Choosing moments to bound the energy of an acyclic C₁₃H₁₅ non-Kekulé triradical in the Hubbard model

The molecule is C₁₃H₁₅, with the SMILES [CH2]C=CC(=CC=C)C=C([CH2])C([CH2])=C. Its 13 carbons, numbered in that order, have one π orbital each, and the 12 bonds are 1–2–…–7, 8–9–10, 11–12, 4–8, 9–11 and 11–13. The Hamiltonian is H = −t Σ hᵢⱼ + U Σ nᵢ↑nᵢ↓, where hᵢⱼ = Σσ (c†ᵢσ cⱼσ + h.c.) hops along a bond. Here t = 1 and U = 2, so energies are in units of t.

E₀ is the lowest energy of this finite lattice model with 13 π electrons. Which of eight families of constraints raise a lower bound on it most cheaply?

Bounds are rounded outwards (lower ones down, upper ones up). Unless stated otherwise, gaps and percentages come from the printed numbers.

The Hückel levels are ±2.175, ±1.848, ±1.414, ±1.126, ±0.765 and 0 (three times), so 13 free electrons leave an open shell, with three in the three orbitals at 0, at a total of −14.66. With the interaction, the best determinant found gives E₀ ≤ −9.0994, and a matrix-product state of bond dimension 200 gives E₀ ≤ −9.7643. Their difference, 0.6649, serves as the correlation energy.

A ground state chosen with total Sᶻ = ½ makes the matrix ⟨A†B⟩ positive semidefinite for A, B in any list of operators, and has ⟨A†(Σnᵢ − 13)⟩ = ⟨A†(Sᶻ − ½)⟩ = 0, so the least ⟨H⟩ under these conditions is a lower bound. The first list has 1, cᵢσ, nᵢ, nᵢ↑nᵢ↓, cᵢ↑cᵢ↓, the spins Sᵢ and their adjoints. Averaging over particle–hole conjugation and the four permutations of the atoms that preserve H leaves 358 unknown moments, and the bound is −14.6575, which up to rounding is no better than dropping the interaction. No state has the optimal moments found. They make atom 11 empty, single and double with probabilities p₀ = 0.000, p₁ = 1.000 and p₂ = 0.000, for which Cauchy–Schwarz limits √(⟨h₉,₁₁⟩² + ⟨h₁₁,₁₂⟩² + ⟨h₁₁,₁₃⟩²) to √(8p₁)(√p₀ + √p₂) = 0.00, yet they have √(0.686² + 1.327² + 1.327²) = 2.00.

At atom 4 the equations of motion are
  [c₄↑, H] = −c₃↑ − c₅↑ − c₈↑ + 2n₄↓c₄↑,
  [n₄↓c₄↑, H] = 2n₄↓c₄↑ − (n₄↓c₃↑ − S⁻₄c₃↓ + c†₃↓c₄↑c₄↓) − (n₄↓c₅↑ − S⁻₄c₅↓ + c†₅↓c₄↑c₄↓) − (n₄↓c₈↑ − S⁻₄c₈↓ + c†₈↓c₄↑c₄↓).
They suggest some of these eight candidates, each taken together with adjoints, spin-rotated images and i ↔ j:
- Hubbard operators: nᵢ↓cᵢ↑ on the 13 atoms
- bond hops: c†ᵢσ cⱼσ′ on the 12 bonds
- spin-dressed electrons: Sᶻᵢcⱼ↑ + S⁻ᵢcⱼ↓ on the 12 bonds
- charge-dressed electrons: nᵢcⱼ↑ on the 12 bonds
- exchange operators: Sᵢ·Sⱼ on the 12 bonds
- spin twists: Sᵢ×Sⱼ on the 12 bonds
- distant hops: c†ᵢσ cₖσ′ on the 14 pairs i, k two bonds apart
- three-site operators: the spin-½ parts of c†cc, one factor per atom, on the 14 connected triples

Each round tries every candidate left. The table gives the share of the remaining gap that it closes, and in brackets the moments that it adds. Of those that close at least 2% and a third of the round's largest share, the best per added moment is kept. A row ends when its family is kept, and too large means over 3500 moments. We stop after six rounds. Figures for sets whose bounds aren't printed use unrounded values.

candidate | round 1 | round 2 | round 3 | round 4 | round 5 | round 6
Hubbard operators | 84% (125)
bond hops | 81% (470) | 8% (454) | 15% (408) | 11% (711) | 13% (677) | 9% (725)
spin-dressed electrons | 0% (302) | 61% (410)
charge-dressed electrons | 58% (284) | 15% (392) | 11% (592) | 11% (566)
exchange operators | 0% (167) | 0% (167) | 0% (167) | 4% (257) | 5% (257)
spin twists | 0% (146) | 0% (146) | 6% (136) | 0.3% (286) | 0.5% (286) | 0.1% (224)
distant hops | 1% (570) | 0% (552) | 19% (516)
three-site operators | 0% (1821) | 12% (2245) | too large | too large | too large | too large

round | added | moments | largest block | seconds for the kept set | E₀ ≥ | gap/correlation energy
1 | Hubbard operators | 483 | 18 | 0.2 | −10.5358 | 116%
2 | spin-dressed electrons | 893 | 34 | 0.7 | −10.0672 | 46%
3 | distant hops | 1409 | 36 | 3.1 | −10.0101 | 37%
4 | charge-dressed electrons | 1975 | 50 | 6.9 | −9.9820 | 33%
5 | exchange operators | 2232 | 50 | 10 | −9.9713 | 31%
6 | bond hops | 2957 | 60 | 15 | −9.9518 | 28%

The spin-dressed electrons work together with the Hubbard operators: they raise the bound by under 0.001 in round 1, but by 0.4686 in round 2. Once the Hubbard operators are in, the gain from bond hops falls from 3.940 to 0.061. Leaving one family out of the final set multiplies its gap by 2.0 (Hubbard operators), 2.00 (spin-dressed electrons), 1.20 (distant hops), 1.13 (charge-dressed electrons), 1.01 (exchange operators) and 1.10 (bond hops).

Here are some uncertified moments of the optima found, beside the symmetry-averaged trial state's. Spin correlations are left out where the energy needn't fix them yet.

moment | round 1 | round 2 | round 6 | trial state
⟨n₁↑n₁↓⟩ | 0.099 | 0.115 | 0.120 | 0.127
⟨n₂↑n₂↓⟩ | 0.161 | 0.163 | 0.165 | 0.172
⟨n₃↑n₃↓⟩ | 0.119 | 0.141 | 0.146 | 0.153
⟨n₄↑n₄↓⟩ | 0.168 | 0.177 | 0.180 | 0.191
⟨n₈↑n₈↓⟩ | 0.115 | 0.138 | 0.144 | 0.152
⟨h₁₂⟩ | 1.436 | 1.412 | 1.404 | 1.449
⟨h₂₃⟩ | 1.132 | 1.120 | 1.125 | 1.083
⟨h₃₄⟩ | 1.026 | 1.030 | 1.032 | 1.030
⟨h₄₈⟩ | 1.050 | 1.042 | 1.047 | 1.036
⟨h₈₉⟩ | 1.050 | 1.054 | 1.062 | 1.034
⟨S₁·S₂⟩ | – | −0.364 | −0.351 | −0.363
⟨S₂·S₃⟩ | – | −0.243 | −0.226 | −0.201
⟨S₃·S₄⟩ | – | −0.202 | −0.178 | −0.176
⟨S₄·S₈⟩ | – | −0.205 | −0.180 | −0.178

The mean occupations per one-electron orbital, each rounded on its own, are:

level | round 1 | round 2 | round 6 | trial state
−2.175 | 1.978 | 1.957 | 1.960 | 1.959
−1.848 | 1.964 | 1.949 | 1.950 | 1.950
−1.414 | 1.942 | 1.930 | 1.928 | 1.927
−1.126 | 1.912 | 1.913 | 1.908 | 1.904
−0.765 | 1.831 | 1.866 | 1.863 | 1.859
0.000 | 1.000 | 1.000 | 1.000 | 1.000
0.765 | 0.169 | 0.134 | 0.137 | 0.140
1.126 | 0.088 | 0.087 | 0.092 | 0.096
1.414 | 0.059 | 0.070 | 0.072 | 0.073
1.848 | 0.036 | 0.051 | 0.050 | 0.050
2.175 | 0.022 | 0.043 | 0.039 | 0.041

With the multipliers checked in interval arithmetic, the families kept give −9.9518 ≤ E₀ ≤ −9.7643. For other values of U, here is the bracket with the first list and Hubbard operators, and the share of it that one more family closes. Families that would need 1800 moments or more in the original model are left out.

U | 1 | 4 | 8 | 16
E₀ ≤ | −11.955 | −6.728 | −3.867 | −2.017
E₀ ≥ | −12.375 | −7.908 | −5.048 | −2.814
bond hops | 3% | 11% | 7% | 4%
spin-dressed electrons | 64% | 58% | 59% | 62%
charge-dressed electrons | 12% | 17% | 17% | 15%
exchange operators | 0% | 0% | 0% | 0%
spin twists | 0% | 0% | 0% | 0%
distant hops | 0% | 0% | 0% | 0%